Counting the vibrational levels of ¹³³Cs–²⁰Ne

Let ρ = r/(6.5 Å) > 0 be the scaled separation in ¹³³Cs–²⁰Ne, and u = 1/ρ. Without rotation, in cm⁻¹,

H = −B d²/dρ² + V, B = 0.02296, V = −7.06u⁶ − 9.9u⁸ + 12.6u¹⁰.

B belongs to the reduced mass 17.38 daltons. V was fitted to counterpoise-corrected CCSD(T) energies in a diffuse triple-zeta basis from 5.9 to 12.3 Å (rms error 3% of the depth), so its coefficients are not the true long-range constants. The rounded numbers define H, whose continuum starts at 0.

Bound the number N of negative eigenvalues, and the scattering length of this model. All claims are about this model, not about experiment.

Bounds on the scattering length, and figures marked "at least" or "at most", are rounded outwards (lower ones down, upper ones up).

The substitution ψ(ρ) = ρφ(u) turns ⟨H⟩/B into ∫(φ′² + qφ²)du, where bound states have φ(0) = 0, and

q = V/(Bu⁴) ≈ −307.5u² − 431.2u⁴ + 548.8u⁶.

The long tail is now a finite well, since q ≥ 0 beyond u ≈ 1.11276. Bargmann's bound is the integral of u|q| over that well, about 117.86 + 136.43 − 161.25 = 93.04, so N ≤ 93.

The curve Au¹⁰ − Cu⁶ is solvable at zero energy, by u·exp(−√(A/B)u⁴/4) times Laguerre polynomials, and gains a level each time C/√(AB) passes 5, 13, 21, …. It lies under V for A = 7.2 and C = 11.6, as 4.54 − 9.9u² + 5.4u⁴ ≥ 0. Then C/√(AB) = 28.53, so N ≤ 3.

By Sturm's oscillation theorem, N is the number of nodes of the solution of φ″ = qφ that decays into the repulsive wall; it need not vanish at u = 0. Enclose q between staircases and integrate from a point beyond which q ≥ 0. The higher staircase, started with φ = 0, raises H and can only lose nodes. The lower one, started with φ′ = 0, can only gain them. On 8 steps of 0.14, with the phase 0.14√(−q) of each step in units of π:

u | q at most | phase | nodes so far | q at least | phase | nodes so far
1.12 to 0.98 | 20 | – | 0 | −207 | 0.64 | 1
0.98 to 0.84 | −206 | 0.64 | 0 | −242 | 0.69 | 1
0.84 to 0.7 | −189 | 0.61 | 1 | −239 | 0.69 | 2
0.7 to 0.56 | −121 | 0.49 | 2 | −190 | 0.61 | 3
0.56 to 0.42 | −64 | 0.36 | 2 | −122 | 0.49 | 3
0.42 to 0.28 | −26 | 0.23 | 2 | −65 | 0.36 | 4
0.28 to 0.14 | −6 | 0.11 | 2 | −27 | 0.23 | 4
0.14 to 0 | 0 | – | 2 | −7 | 0.12 | 4

These staircases give 2 ≤ N ≤ 4. Once the two counts agree, no level crosses zero between the staircases, and the scattering length −6.5φ′(0)/φ(0) Å lies between theirs. Starting from u = 1.4:

steps | N | scattering length (Å) | time
16 | 3 to 4 | no bound | 20 ms
64 | 3 | [−1, 12] | 70 ms
256 | 3 | [4.8, 7.8] | 10 ms
1024 | 3 | [6.01, 6.72] | 50 ms
4096 | 3 | [6.28, 6.46] | 200 ms

So ¹³³Cs–²⁰Ne has exactly 3 vibrational levels in this model. Bargmann's integral is 31.0 times that, and the solvable curve is sharp. The semiclassical count, the integer part of ∫√(−q)du/π + 3/8 = 3.660, is right. Gribakin and Flambaum's estimate of the length is 13.0104(1 − tan 3.1597875π) = 5.869 Å, which is too low by at least 0.41 Å. Some other isotopes, with 4096 steps:

pair | B | semiclassical | N | scattering length (Å)
¹³³Cs–²¹Ne | 0.02201 | 3.73 | 3 | [2.01, 2.27]
¹³³Cs–²²Ne | 0.02114 | 3.80 | 3 | [−4.30, −3.88]

Gaps and ratios use the printed bounds unless stated. Intermediate decimals and uncertified values are each rounded from full precision.